7 repelling beads joined by 9 springs

Classical beads a to g move in a plane. Each of the springs ab, bc, bf, cd, ce, cf, de, dg, ef has the energy r²/2, and each of the 21 pairs of beads adds −ln r, r being their distance. Springs can cross. Enclose the lowest energy E₀.

Bounds are rounded outwards (lower ones down, upper ones up), the best c down, and energies in other dimensions up. Gaps come from the printed bounds.

For any w > 0, −ln r ≥ m(w) − wr²/2 with m = (1 + ln w)/2, and equality at w = 1/r². Giving each pair a weight w leaves Σ m(w) plus a quadratic form in the positions, with the matrix Ω = L − L(w), where L is the springs' graph Laplacian and L(w) that of the weights. So Ω ⪰ 0 proves E₀ ≥ Σ m(w).

Equal weights. The degrees are 1, 3, 4, 3, 3, 3, 1, and det(λ − L) = λ(λ³ − 8λ² + 17λ − 7)(λ³ − 10λ² + 29λ − 21). Its lowest nonzero root, 0.5395, must cover the eigenvalue 7w of L(w), so w = 0.07707 (rounded down) and E₀ ≥ −16.42.

Paths. There are 9, 7, 4, 1 pairs at graph distances D = 1, 2, 3, 4. Try w = c/D². By Cauchy–Schwarz a pair's r² is at most D times the sum of r² along a shortest path, so it loads each spring there by c/D, shared equally among such paths. The loads, divided by c, are
bc cd: 1 + (5/2)/2 + (5/2)/3 + 1/4 = 3.3333
ab dg: 1 + 2/2 + 2/3 + 1/4 = 2.9167
bf de: 1 + (3/2)/2 + (1/2)/3 = 1.9167
ef: 1 + 1/2 + 1/3 = 1.8333
ce cf: 1 + (1/2)/2 + (1/2)/3 = 1.4167
Loads up to 1 keep Ω ⪰ 0, so c ≈ 0.3000. The unrounded c gives m ≈ −0.1020, −0.7951, −1.2006, −1.4883 and E₀ ≥ −12.78. Testing Ω directly allows c = 0.3679, for −10.64.

Free weights. E is convex in the Gram matrix of the beads, so its minimum in 6 dimensions is easy to find, and its unrounded distances give the best w, here rounded down.
pairs | D | r | w | m
ab dg | 1 | 1.722 | 0.337 | −0.0438
bc cd | 1 | 1.933 | 0.267 | −0.1603
bf de | 1 | 1.323 | 0.57 | 0.2189
ce cf | 1 | 0.968 | 1.06 | 0.5291
ef | 1 | 1.489 | 0.451 | 0.1019
ac cg | 2 | 3.645 | 0.0752 | −0.7938
af eg | 2 | 3.007 | 0.11 | −0.6036
bd | 2 | 3.866 | 0.0669 | −0.8523
be df | 2 | 2.740 | 0.133 | −0.5087
ad bg | 3 | 5.577 | 0.0321 | −1.2194
ae fg | 3 | 4.459 | 0.0503 | −0.9949
ag | 4 | 7.279 | 0.0188 | −1.4869
Ω has the diagonal 0.377, 1.594, 1.196, 1.594, 0.626, 0.626, 0.377, and exact elimination finds only the positive pivots 0.377, 0.427, 0.335, 0.601, 0.09, 0.002. So E₀ ≥ −9.391. Weights of 14 digits (<0.01 s) give −9.367475, and with the best of 150 descents in 2D,
−9.367475 ≤ E₀ ≤ −9.367474.

Relative to the spring energy, which the virial theorem fixes at 10.5, the gap is 67% with equal weights, 33% with paths, 12% with the best c and under 0.0001% with free weights. The relaxed optimum spans 2 dimensions (numerically), with Σx² = 35.1, 0.722 along its principal axes. In 1D the best found is −9.271.